Casimir bounds for spins 1/2 on a triangle of triangles

All 9 sites have spin s = 1/2. H = Σ J Sᵢ·Sⱼ over 12 bonds:
J = 3 on 1–2, 1–3, 2–3, 4–5, 4–6, 5–6, 7–8, 7–9, 8–9
J = −1 on 1–9, 3–4, 6–7
Bound E₀, the lowest of its 512 energies, by splitting H into solvable pieces.

Bounds are rounded outwards (lower ones down, upper ones up). Gaps, the slack and its shares come from the printed numbers.

If H is a sum of pieces, E₀ is at least the sum of their lowest eigenvalues. S(A) sums the spins on the sites A, so S(A)² = Σ s(s+1) + 2Σ Sᵢ·Sⱼ. Two such spins of sizes a and b, coupled to c (written a ⊗ b → c), have S(A)·S(B) = [c(c+1) − a(a+1) − b(b+1)]/2. Images are under the 6 symmetries generated by (1 3)(4 9)(5 8)(6 7) and (1 4 7)(2 5 8)(3 6 9).

Minimizing each bond, E₀ ≥ −9×3×(1/2)×(1/2 + 1) − 3×(1/2)×(1/2) = −21. That would need S₁·S(2,3) = −2×0.75 = −1.5, below its minimum −1.

A star is a site with some of its neighbours. A linear program shares the couplings among stars:
  1.5 S₁·S(2,3) ≥ −1.5×(1/2)×(1 + 1) = −1.5; likewise S₃·S(1,2), S₄·S(5,6), S₆·S(4,5), S₇·S(8,9) and S₉·S(7,8)
  1.5 S₂·S(1,3) ≥ −1.5×(1/2)×(1 + 1) = −1.5; likewise S₅·S(4,6) and S₈·S(7,9)
  −S₁·S₉ ≥ −(1/2)×(1/2) = −0.25; likewise S₃·S₄ and S₆·S₇
Pairs in several pieces get their full J: 2×1.5 = 3 on 1–2, 1–3 (and pairs equivalent by symmetry). So E₀ ≥ −6×1.5 − 3×1.5 − 3×0.25 = −14.25. No weights do better: ⟨Sᵢ·Sⱼ⟩ = −0.5 on 1–2, 1–3, 2–3, 4–5, 4–6, 5–6, 7–8, 7–9, 8–9; 0.25 on 1–9, 3–4, 6–7 obeys all such inequalities at this energy. But it makes S(1,2,3)² = 2.25 + 2×(−3×0.5) = −0.75, below its minimum 0.75.

Adding triangles:
  1.5 S(1,2,3)² ≥ 1.5×(1/2)×(3/2) = 1.125; likewise S(4,5,6)² and S(7,8,9)²
  −S₁·S₉ ≥ −(1/2)×(1/2) = −0.25; likewise S₃·S₄ and S₆·S₇
Subtract the squares' s(s+1) terms, 13.5×0.75 = 10.125. So E₀ ≥ 3×1.125 − 3×0.25 − 10.125 = −7.5.

Any state's mean energy bounds E₀ from above. A collinear state with 2, 6, 7 down frustrates 1–3, 4–5, 8–9 and gives −6×0.75 − 3×0.25 + 3×0.75 = −3. In a coupled state Sᵢ acts as gᵢS(A) (projection theorem), with g = 1 at first. Joining A to B adds the energy K times the product S(A)·S(B), where K = Σ J gᵢgⱼ over the bonds between them:
  Align S(1,9) to 1: g = 1/2, inner bonds −1×0.25 = −0.25.
  Align S(3,4) to 1: g = 1/2, inner bonds −1×0.25 = −0.25.
  S₇ with S₈, 1/2 ⊗ 1/2 → 0: product (0 − 0.75 − 0.75)/2 = −0.75, K = 3, energy −2.25.
  S₅ with S₆, 1/2 ⊗ 1/2 → 0: product (0 − 0.75 − 0.75)/2 = −0.75, K = 3, energy −2.25.
  S(1,9) with S(3,4), 1 ⊗ 1 → 1: product (2 − 2 − 2)/2 = −1, K = 3×(1/2)×(1/2) = 0.75, energy −0.75; g scales by 1/2 and 1/2.
  S(1,3,4,9) with S₂, 1 ⊗ 1/2 → 1/2: product (0.75 − 2 − 0.75)/2 = −1, K = 2×3×(1/4) = 1.5, energy −1.5.
So E₀ ≤ −2×0.25 − 2×2.25 − 0.75 − 1.5 = −7.25, with S = 1/2 carried by S(1,2,3,4,9).

method | certified E₀ | relative gap to −7.3516
12 bonds | ≥ −21.0000 | 186%
+ 27 stars | ≥ −14.2500 | 94%
+ 3 triangles | ≥ −7.5000 | 2.0%
+ mixtures of S(A)², S(B)², S(A)·S(B) (<0.1 s) | ≥ −7.5000 | 2.0%
SDP, ⟨O†O⟩ ≥ 0 for O linear in the spins (8 moments, <0.1 s) | ≥ −12.3751 | 68%
SDP, O quadratic (80 moments, <0.1 s) | ≥ −7.4281 | 1.0%
collinear | ≤ −3.0000 | 59%
coupled | ≤ −7.2500 | 1.4%
diagonalization (blocks ≤ 48, <0.1 s) | −7.3517 to −7.3516 | 0

Uncertified ⟨Sᵢ·Sⱼ⟩, averaged over images, in one of the degenerate ground states (coupled state in brackets): −0.341 (−0.333) on 1–2, −0.066 (−0.083) on 1–3, 0.207 (0.167) on 1–9. The last split's slack, −7.3516 + 7.5 = 0.1484, divides among its pieces by how far their means in that state (from unrounded correlations) exceed their minima:
piece | mean | minimum | share with images
−S₁·S₉ | −0.2073 | −0.25 | 86%
1.5 S(1,2,3)² | 1.1318 | 1.125 | 14%

Diagonalization finds S = 1/2 for the ground state. It puts other total spins, led by 3/2, above −7.1772, so at least 0.1744 higher.